Casimir inequalities for a spin-½ Heisenberg strip with four sites, one triangle and one pentagon per cell

Each cell n ∈ ℤ has spins aₙ, bₙ, cₙ and dₙ of length ½ (ħ = 1), and

H = Σₙ [aₙ·bₙ + aₙ·cₙ + bₙ·cₙ + aₙ·dₙ + dₙ·bₙ₊₁ + bₙ·aₙ₊₁].

Bound the ground-state energy per cell, e, in exact rationals by adding angular momenta.

Bounds and percentage ranges are rounded outwards (lower ends down, upper ends up), but a fraction's decimal after ≈ is rounded to the nearest. The gap and percentages come from the printed bounds.

Averaged over n, let x = ⟨aₙ·bₙ⟩, y = ⟨aₙ·cₙ + bₙ·cₙ⟩/2, z = ⟨aₙ·dₙ + dₙ·bₙ₊₁⟩/2 and u = ⟨bₙ·aₙ₊₁⟩, so that e = x + 2y + 2z + u. A block here is two groups of spins, with one coupling inside each and one between them. The pairs in a group of total length A add up to [A(A + 1) − Σs(s + 1)]/2, and groups of lengths A ≥ B have a scalar product in [−B(A + 1), AB]. A block's lowest level, averaged over its images under the lattice's symmetries, is a linear inequality on the means, and a linear program combines these.

Single bonds give x ≥ −3/4, y ≥ −3/4, z ≥ −3/4 and u ≥ −3/4, so e ≥ −3/4 − 3/2 − 3/2 − 3/4 = −9/2 = −4.5.

Blocks of three spins:
- (a₁ + b₁ + c₁)² ≥ 3/4 (spin ½ or more) puts its three pairs' sum at or above (3/4 − 3×3/4)/2, so x + 2y ≥ −3/4 (the last optimum had −9/4).
- d₁·(a₁ + b₂) ≥ −½×(1 + 1), so z ≥ −1/2 (was −3/4).
- b₂·(d₁ + a₃) ≥ −½×(1 + 1), so z + u ≥ −1 (was −3/2).
Then e = (x + 2y) + z + (z + u) ≥ −3/4 − 1/2 − 1 = −9/4 = −2.25. An optimal point is x = −1/2, y = −1/8, z = −1/2, u = −1/2. Such blocks of four, five or six gain nothing in x, y, z and u alone.

Bring in the uncoupled p = ⟨bₙ·dₙ + dₙ·aₙ₊₁⟩/2, which must cancel in the end:
- With a₂ + b₂ of length 0 or 1, 2 (a₂ + b₂)·(d₁ + c₂ + d₂) + 5 a₂·b₂ is at least 0 − 15/4 = −15/4 or −5 + 5/4 = −15/4, so 5x + 4y + 4z + 4p ≥ −15/4.
- b₂·(d₁ + c₂ + a₃) ≥ −½×(3/2 + 1), so y + z + u ≥ −5/4.
- With b₁ + a₂ of length 0 or 1, −2 d₁·(b₁ + a₂) + b₁·a₂ is at least 0 − 3/4 = −3/4 or −1 + 1/4 = −3/4, so u − 4p ≥ −3/4.
Then e = (2/7)(x + 2y) + (1/7)(5x + 4y + 4z + 4p) + (6/7)(y + z + u) + (4/7)z + (1/7)(u − 4p) ≥ −3/14 − 15/28 − 15/14 − 2/7 − 3/28 = −31/14 ≈ −2.2143. An optimal point is x = −5/28, y = −2/7, z = −1/2, u = −13/28, p = 1/14.

Bring in the uncoupled q = ⟨cₙ·dₙ + dₙ·cₙ₊₁⟩/2, r = ⟨bₙ·cₙ₊₁ + cₙ·aₙ₊₁⟩/2 and t = ⟨bₙ·dₙ₊₁ + dₙ·aₙ₊₂⟩/2, which must cancel in the end:
- With d₁ + c₂ + a₃ of length ½ or 3/2, 3 b₂·(d₁ + c₂ + a₃) + d₁·c₂ + d₁·a₃ + c₂·a₃ is at least −9/4 − 3/4 = −3 or −15/4 + 3/4 = −3, so 3y + 3z + 3u + q + r + t ≥ −3.
- With b₁ + c₁ of length 0 or 1, −2 d₁·(b₁ + c₁) + b₁·c₁ is at least 0 − 3/4 = −3/4 or −1 + 1/4 = −3/4, so y − 2p − 2q ≥ −3/4.
- With d₁ + c₂ of length 0 or 1, −2 a₃·(d₁ + c₂) + d₁·c₂ is at least 0 − 3/4 = −3/4 or −1 + 1/4 = −3/4, so q − 2r − 2t ≥ −3/4.
Then e = (1/26)(x + 2y) + (5/26)(5x + 4y + 4z + 4p) + (4/13)(3y + 3z + 3u + q + r + t) + (3/13)(y − 2p − 2q) + (4/13)z + (1/13)(u − 4p) + (2/13)(q − 2r − 2t) ≥ −3/104 − 75/104 − 12/13 − 9/52 − 2/13 − 3/52 − 3/26 = −113/52 ≈ −2.1731. An optimal point is x = −5/26, y = −29/104, z = −1/2, u = −11/26, p = 17/208, q = 2/13, r = 1/4, t = 21/104.

All two-group blocks of up to six among seven consecutive spins (ordered a₁, b₁, c₁, d₁, a₂, …), with 16 unknowns, give e ≥ −89/43 ≈ −2.0698 from 12 inequalities, a separate certificate that is not printed. The uncoupled p, q, r and t were picked with hindsight, by trying subsets of the means in this program's certificate.

From above, take products of blocks in which two groups at full length are coupled to their least total spin. The projection theorem gives the moments, and a bond between blocks has their product. Periods of 1 and 2 cells were searched.
- Single spins, repeated every cell: point a₁, b₁ up and c₁, d₁ down. Then x = 1/4, y = −1/4, z = −1/4 and u = 1/4, so e ≤ −1/2 = −0.5.
- Pairs, repeated every cell: couple a₁ with d₁ to a singlet, so that ⟨a₁·d₁⟩ = −3/4; likewise b₁ with c₁. Then x = 0, y = (−3/4 + 0)/2 = −3/8, z = (0 − 3/4)/2 = −3/8 and u = 0, so e ≤ −3/2 = −1.5.
- Up to five spins: nothing lower was found.

Numerically, locally translation-invariant density matrices on 11 spins certify e ≥ −1.851 (0.7 s for the best cluster tried), and a matrix-product state of bond dimension 32 certifies e ≤ −1.788 (0.9 s). The gap between the rational bounds −89/43 (from all two-group blocks) and −3/2 is 0.570, about 32% of |e| ≈ 1.788. By the numerical bounds, the rational lower bound's own error is 38 to 50% of that gap.

The matrix-product state has x = −0.0237, y = −0.3053, z = −0.4247, u = −0.3053, p = 0.0044, q = 0.1345, r = 0.1233 and t = 0.1493 (uncertified). Its excess over −113/52 is the sum of each inequality's slack times its multiplier:

inequality | slack | multiplier | product
x + 2y ≥ −3/4 | 0.1157 | 1/26 | 0.0045
5x + 4y + 4z + 4p ≥ −15/4 | 0.7291 | 5/26 | 0.1402
3y + 3z + 3u + q + r + t ≥ −3 | 0.3012 | 4/13 | 0.0927
y − 2p − 2q ≥ −3/4 | 0.1669 | 3/13 | 0.0385
z ≥ −1/2 | 0.0753 | 4/13 | 0.0232
u − 4p ≥ −3/4 | 0.4271 | 1/13 | 0.0329
q − 2r − 2t ≥ −3/4 | 0.3393 | 2/13 | 0.0522

These products, from the rounded means, add up to 0.3842.

With coupling J on the u bonds, e = x + 2y + 2z + Ju. Leaving out the uncoupled pairs, the inequalities above give:

J | optimal x, y, z, u | e ≥
0 to 2 | −1/4, −1/4, −1/2, −1/2 | −7/4 − (1/2)J
2 to 4 | −1/4, −1/4, −1/4, −3/4 | −5/4 − (3/4)J